Ground-state bootstrap of a loop of three Josephson junctions

Superconducting islands 1 and 2 and the ground, 0, are joined by the junctions 1–0, 1–2 (area 0.5, flux phase π) and 2–0. A junction of the default area, 1, has capacitance C and Josephson energy 3, in units of e²/2C. A further capacitance C joins 1–2. H = 4nᵀc⁻¹n + V, where c is the capacitance matrix in units of C, nⱼ = −i ∂/∂φⱼ counts Cooper pairs, with no cut-off, and
  V = −3 cos φ₁ − 3 cos φ₂ + 1.5 cos(φ₁ − φ₂).
Bound the ground energy E₀ on both sides.

Bounds, including derived ones, are rounded outwards (lower ones down, upper ones up). Gaps and growth factors come from the printed numbers.

Here c = [2.5, −1.5; −1.5, 2.5], so the charging energy is 2.5n₁² + 3n₁n₂ + 2.5n₂². The ground state is invariant under (φ₁, φ₂) → (−φ₁, −φ₂) and (φ₁, φ₂) → (φ₂, φ₁). For an angle θ, write i[H, θ] = 2κm with [θ, m] = i, and V′ = i[m, V]. The stationarity of m sin tθ is the recursion 2κt⟨m cos tθ m⟩ = ⟨V′ sin tθ⟩ − ½κt³⟨cos tθ⟩. For instance, at t = 1:
  θ = φ₁: κ = 2.5, m = n₁ + 0.6n₂, V′ = 3 sin φ₁ + 1.8 sin φ₂ − 0.6 sin(φ₁ − φ₂)
    ⟨m cos θ m⟩ = 0.3 − 0.25⟨cos φ₁⟩ − 0.06⟨cos φ₂⟩ − 0.3⟨cos 2φ₁⟩ − 0.18⟨cos(φ₁ + φ₂)⟩ + 0.18⟨cos(φ₁ − φ₂)⟩ + 0.06⟨cos(2φ₁ − φ₂)⟩
  θ = φ₁ − φ₂: κ = 2, m = 0.5n₁ − 0.5n₂, V′ = 1.5 sin φ₁ − 1.5 sin φ₂ − 1.5 sin(φ₁ − φ₂)
    ⟨m cos θ m⟩ = (−3 + 3⟨cos φ₁⟩ + 3⟨cos φ₂⟩ − 4⟨cos(φ₁ − φ₂)⟩ − 3⟨cos(2φ₁ − φ₂)⟩ − 3⟨cos(φ₁ − 2φ₂)⟩ + 3⟨cos(2φ₁ − 2φ₂)⟩)/16

For a real periodic F, H is the local energy ε = (H exp F)/exp F plus a positive form in the operators ∂ⱼ − ∂ⱼF. Take
  F = 0.56 cos φ₁ + 0.56 cos φ₂ − 0.18 cos(φ₁ − φ₂)
  ∂₁F = −0.56 sin φ₁ + 0.18 sin(φ₁ − φ₂)
  ∂₂F = −0.56 sin φ₂ − 0.18 sin(φ₁ − φ₂)
  ε = −0.8164 − 1.4992 cos φ₁ − 1.4992 cos φ₂ + 0.392 cos 2φ₁ + 0.4704 cos(φ₁ + φ₂) + 0.6696 cos(φ₁ − φ₂) + 0.392 cos 2φ₂ − 0.1008 cos(2φ₁ − φ₂) − 0.1008 cos(φ₁ − 2φ₂) + 0.0324 cos(2φ₁ − 2φ₂)
A sum of squares proves ε ≥ −2.4, so E₀ ≥ −2.4. With more harmonics,
  F = 0.71 cos φ₁ + 0.71 cos φ₂ − 0.03 cos 2φ₁ − 0.03 cos(φ₁ + φ₂) − 0.18 cos(φ₁ − φ₂) − 0.03 cos 2φ₂
  ε = −1.30525 − 0.9055 cos φ₁ − 0.9055 cos φ₂ + 0.330125 cos 2φ₁ + 0.49455 cos(φ₁ + φ₂) + 0.36945 cos(φ₁ − φ₂) + 0.330125 cos 2φ₂ − 0.1065 cos 3φ₁ − 0.1491 cos(2φ₁ + φ₂) − 0.0639 cos(2φ₁ − φ₂) − 0.1491 cos(φ₁ + 2φ₂) − 0.0639 cos(φ₁ − 2φ₂) − 0.1065 cos 3φ₂ + 0.0045 cos 4φ₁ + 0.0072 cos(3φ₁ + φ₂) + 0.0108 cos(3φ₁ − φ₂) + 0.009 cos(2φ₁ + 2φ₂) + 0.027 cos(2φ₁ − 2φ₂) + 0.0072 cos(φ₁ + 3φ₂) + 0.0108 cos(φ₁ − 3φ₂) + 0.0045 cos 4φ₂
Now ε ≥ −2.16, so E₀ ≥ −2.16.

At level L, an operator O combines products of up to L of V's exponentials, and of up to L − 1 with one nⱼ. Every state has ⟨O†O⟩ ≥ 0, and the ground state is stationary and has ⟨O†[H, O]⟩ ≥ 0 too. The least and greatest ⟨H⟩ that they allow bound E₀, by exactly checked semidefinite duals. The gap is from the lower bound to the best trial energy, relative to the energy gained from V, −E₀ ≈ 1.98.

L | operators | lower, from ⟨O†O⟩ alone | lower | upper | gap | seconds
1 | 9 | −2.42 | −2.26 | none | 0.14 | 0.1
2 | 33 | −2.020 | −1.9866 | −1.13 | 0.0013 | 0.2
3 | 75 | −1.9870 | −1.9840623 | −1.66 | 3.6×10⁻⁶ | 1

Trial states give E₀ ≤ −1.958 (a product state) and E₀ ≤ −1.9840552 (all |nⱼ| ≤ 15). The bootstrap's upper bound can't pass about −1.81, the ground energy with n shifted by (0.5, 0.5), whose commutators are the same. With constraints left out at level 2:

restriction | lower | distance from the best trial energy grows by
only multiples of one term's angle | −1.9903 | ×2.5
⟨O†[H, O]⟩ ≥ 0 only at level 1, stationarity kept | −2.015 | ×12
no product of two exponentials | −2.037 | ×21
no new operator uses φ₁ or φ₂ | −2.20 | ×85
no new operator uses φ₁ − φ₂ | −1.996 | ×4.7

The constraints bound other means too. The last two columns are uncertified.

mean of | certified at level 2, with ⟨H⟩ ≤ the trial energy | an optimum of ⟨O†O⟩ ≥ 0 at level 1 | product state
cos φ₁ | [0.542, 0.568] | 0.58 | 0.57
cos(φ₁ − φ₂) | [0.222, 0.270] | 0.18 | 0.33
n₁² | [0.182, 0.202] | 0.14 | 0.20
n₁n₂ | [0.0035, 0.0081] | 0.016 | 0 within 10⁻⁴

The mean of 1.5 cos(φ₁ − φ₂) is provably positive, so that term is frustrated. O = −0.6 sin φ₁ + 0.6 sin φ₂ − sin(φ₁ − φ₂) has zero mean, ⟨O[H, O]⟩ ≤ 2.392 and ⟨O²⟩ ≥ 1.479, so E₁ − E₀ ≤ 1.618 (diagonalization gives 1.435). With a flux phase of 0 on junction 1–2 instead, level 2 and a trial state put E₀ in [−3.6492, −3.6395], lower by at least 1.65. With a flux phase of π/2 on junction 1–2 instead, level 2 and a trial state put E₀ in [−3.0356, −3.0282], lower by at least 1.04.